Density-matrix bounds for AlP⁻ as its bond stretches, (7e, 7o)

The bond length is set to r = 1.8, 2.12, 2.5, 3.1, 3.6, 4.2 and 5.3 Å. At each point H is the Coulomb Hamiltonian of 7 electrons in the 7 natural orbitals of a ²A₁ CASSCF/cc-pVDZ solution, with 11 inner orbitals (7 a₁, 2 b₁, 2 b₂) kept full. The orbitals are instead those of ²B₁ at 3.1, 3.6, 4.2 and 5.3 Å. This finite model is defined by its integrals in double precision, and its lower bounds say nothing about the continuum.

Orbitals at 2.12 Å (C2v labels; main atomic weights):
1 (a₁): σ; Al 3s 50%, P 3p 42%
2 (b₁), 3 (b₂): π; P 3p 67%, Al 3p 32%
4 (a₁): σ; Al 3p 45%, P 3p 31%
5 (b₁), 6 (b₂): π*; Al 3p 66%, P 3p 33%
7 (a₁): σ*; Al 3p 37%, P 3p 24%, Al 3s 17%, non-valence 13%

E(r) is H's lowest doublet eigenvalue, in millihartree (mEh) from −582.609 hartree. The correlation energy will mean its depth below Φ, the high-spin determinant of these orbitals with most weight in that state. How do the lower bounds hold up along this path, and what do they prove about its shape?

Energy bounds are rounded outwards (lower ones down, upper ones up). The gaps and percentages that follow come from the printed numbers.

⟨H⟩ is linear in the one- and two-electron density matrices (the moments), so its minimum under conditions that every state obeys is a lower bound, here certified in interval arithmetic. The minimizing moments are called the optimum. With annihilators a, occupations n = a†a and their total N, ⟨B†B⟩ ≥ 0 for any linear combination B of monomials aa (D), a†a† (Q) or a†a (G). For aaa (T1) or a†aa (T2), the three-electron terms cancel in ⟨B†B + BB†⟩ ≥ 0. With S_z = S = 1/2, the sum rules are ⟨X(N↑ − 4)⟩ = ⟨X(N↓ − 3)⟩ = ⟨XS₊⟩ = 0 for X = 1 or a†a.

Full CI gives the trial state Ψ, which is numerically exact, so the gaps below are the lower bounds' own slack.
r | state | natural occupations | weight of Φ | correlation energy | E ≤
1.8 Å | ²A₁ | 1.95 1.95 1.95 1.02 0.06 0.06 0.02 | 0.92 | 62.5 | −9.254
2.12 Å | ²A₁ | 1.94 1.92 1.92 1.02 0.09 0.09 0.03 | 0.89 | 77.2 | −77.184
2.5 Å | ²A₁ | 1.92 1.88 1.88 1.02 0.13 0.13 0.05 | 0.84 | 92.4 | −61.407
3.1 Å | ²B₁ | 1.94 1.89 1.66 1.00 0.34 0.10 0.06 | 0.71 | 91.1 | −30.107
3.6 Å | ²B₁ | 1.94 1.85 1.39 1.00 0.62 0.15 0.06 | 0.53 | 121 | −6.85
4.2 Å | ²B₁ | 1.94 1.76 1.19 1.00 0.81 0.24 0.05 | 0.39 | 153 | 10.08
5.3 Å | ²B₁ | 1.95 1.41 1.06 1.00 0.94 0.59 0.05 | 0.23 | 218 | 25.64
At 3.6 Å, 4.2 Å and 5.3 Å, Φ is a poor reference. It may lie well above the Hartree–Fock determinant, which would make the relative gaps there look smaller.

Lower bounds, with each gap as a share of the correlation energy:
r | DQ | DQG | DQG+T1 | DQG+T1+T2
1.8 Å | −301 (467%) | −16.62 (12%) | −11.95 (4.3%) | −9.581 (0.52%)
2.12 Å | −474 (514%) | −88.84 (15%) | −82.03 (6.3%) | −77.887 (0.91%)
2.5 Å | −593 (575%) | −83.6 (24%) | −72.40 (12%) | −63.273 (2.0%)
3.1 Å | −767 (809%) | −46.37 (18%) | −37.54 (8.2%) | −31.661 (1.7%)
3.6 Å | −872 (715%) | −22.54 (13%) | −15.10 (6.8%) | −8.89 (1.7%)
4.2 Å | −968 (639%) | −6.32 (11%) | 0.56 (6.2%) | 6.62 (2.3%)
5.3 Å | −1108 (520%) | 3.8 (10%) | 9.69 (7.3%) | 12.68 (5.9%)
mean seconds | 0.2 | 0.3 | 0.6 | 3.7

Next is the DQG optimum, uncertified. An eigenvalue is the least value of a condition's mean square over B with coefficients of norm 1 (– if above −10⁻⁵). At 2.5 Å and 3.1 Å another doublet is so close that the optimum may resemble a mixture of states.
r | DQG gap | largest difference from Ψ's occupations | T1 eigenvalue | T2 eigenvalue | gap closed by T1
1.8 Å | 7.366 | 0.017 | −0.011 | −0.016 | 63%
2.12 Å | 11.656 | 0.084 | −0.021 | −0.027 | 58%
2.5 Å | 22.193 | 0.48 | −0.030 | −0.042 | 50%
3.1 Å | 16.263 | 0.070 | −0.040 | −0.044 | 54%
3.6 Å | 15.69 | 0.059 | −0.037 | −0.049 | 47%
4.2 Å | 16.40 | 0.076 | −0.046 | −0.064 | 42%
5.3 Å | 21.84 | 0.11 | −0.076 | −0.10 | 27%

At 2.12 Å, Ψ has the leading weights |2221000⟩ 0.885, |2111110⟩ 0.018, |2021200⟩ 0.016 (digits are occupations of that point's natural orbitals, in order). The DQG optimum violates T1, for example on orbitals 2, 3 [π] and 6 [π*]. For B = a₆↓a₃↓a₂↓ (braces are anticommutators), {B†, B} = n₂↓n₃↓n₆↓ + (1−n₂↓)(1−n₃↓)(1−n₆↓) = 1 − n₂↓ − n₃↓ − n₆↓ + n₂↓n₃↓ + n₂↓n₆↓ + n₃↓n₆↓ has the mean 0.004 in Ψ, but −0.006 in that optimum. Alone, this inequality gives E ≥ −88.78, closing 0.5% of the gap.

That optimum also violates T2, for example on orbitals 3 [π] and 5, 6 [π*]. For B = a†₅↑a₆↓a₃↓, {B†, B} = n₃↓(1−n₅↑)n₆↓ + (1−n₃↓)n₅↑(1−n₆↓) = n₅↑ − n₃↓n₅↑ + n₃↓n₆↓ − n₅↑n₆↓ has the mean 0.005 in Ψ, but −0.007 in that optimum. Alone, this inequality gains next to nothing.

At 2.5 Å, where the DQG gap is largest in mEh, Ψ has the leading weights |2221000⟩ 0.839, |2111110⟩ 0.027, |2021200⟩ 0.026. The DQG optimum violates T1, for example on orbitals 1, 4 [σ] and 7 [σ*]. For B = a₇↑a₄↑a₁↑, {B†, B} = n₁↑n₄↑n₇↑ + (1−n₁↑)(1−n₄↑)(1−n₇↑) = 1 − n₁↑ − n₄↑ − n₇↑ + n₁↑n₄↑ + n₁↑n₇↑ + n₄↑n₇↑ has the mean 0.003 in Ψ, but −0.010 in that optimum. Alone, this inequality gives E ≥ −83.3, closing 1.4% of the gap.

That optimum also violates T2, for example on orbitals 3 [π] and 5, 6 [π*]. For B = a†₅↑a₆↓a₃↓, {B†, B} = n₃↓(1−n₅↑)n₆↓ + (1−n₃↓)n₅↑(1−n₆↓) = n₅↑ − n₃↓n₅↑ + n₃↓n₆↓ − n₅↑n₆↓ has the mean 0.006 in Ψ, but −0.011 in that optimum. Alone, this inequality gains next to nothing.

At 5.3 Å, Ψ has the leading weights |2221000⟩ 0.230, |2201200⟩ 0.193, |2211100⟩ 0.140. The DQG optimum violates T1, for example on orbitals 2 [σ] and 6 [σ*]. Take B₁ = a₆↓a₆↑a₂↓ and B₂ = a₆↓a₂↓a₂↑.
rounded mean of | Ψ | DQG
{B₁†, B₁} = n₂↓n₆↑n₆↓ + (1−n₂↓)(1−n₆↑)(1−n₆↓) = 1 − n₂↓ − n₆↑ − n₆↓ + n₂↓n₆↑ + n₂↓n₆↓ + n₆↑n₆↓ | 0.002 | 0.056
{B₂†, B₂} = n₂↑n₂↓n₆↓ + (1−n₂↑)(1−n₂↓)(1−n₆↓) | 0.001 | −0.007
{B₁†, B₂} = −[n₂↓n₆↓ − (1−n₂↓)(1−n₆↓)]a†₆↑a₂↑ = (1 − n₂↓ − n₆↓)a†₆↑a₂↑ | 0.000 | −0.040
The last column's −0.007 for B₂ is already impossible, and the cross term makes it worse. For B = B₁ + 2B₂, ⟨B†B + BB†⟩ = 0.056 − 4×0.007 − 4×0.040 = −0.132, against 0.006 in Ψ. Alone, this 2×2 block gains next to nothing.

One point's lower bound and another's upper bound enclose E(5.3 Å) − E(2.12 Å), which the trial energies put at 102.824.
conditions | at least | at most | width over that
DQG | 3.8 − (−77.184) = 80.984 | 25.64 − (−88.84) = 114.48 | 33%
DQG+T1 | 9.69 − (−77.184) = 86.874 | 25.64 − (−82.03) = 107.67 | 20%
DQG+T1+T2 | 12.68 − (−77.184) = 89.864 | 25.64 − (−77.887) = 103.527 | 13%
DQG+T1 proves that 2.12 Å is the lowest of these points in this orbital space, whereas DQG cannot rule out 2.5 Å.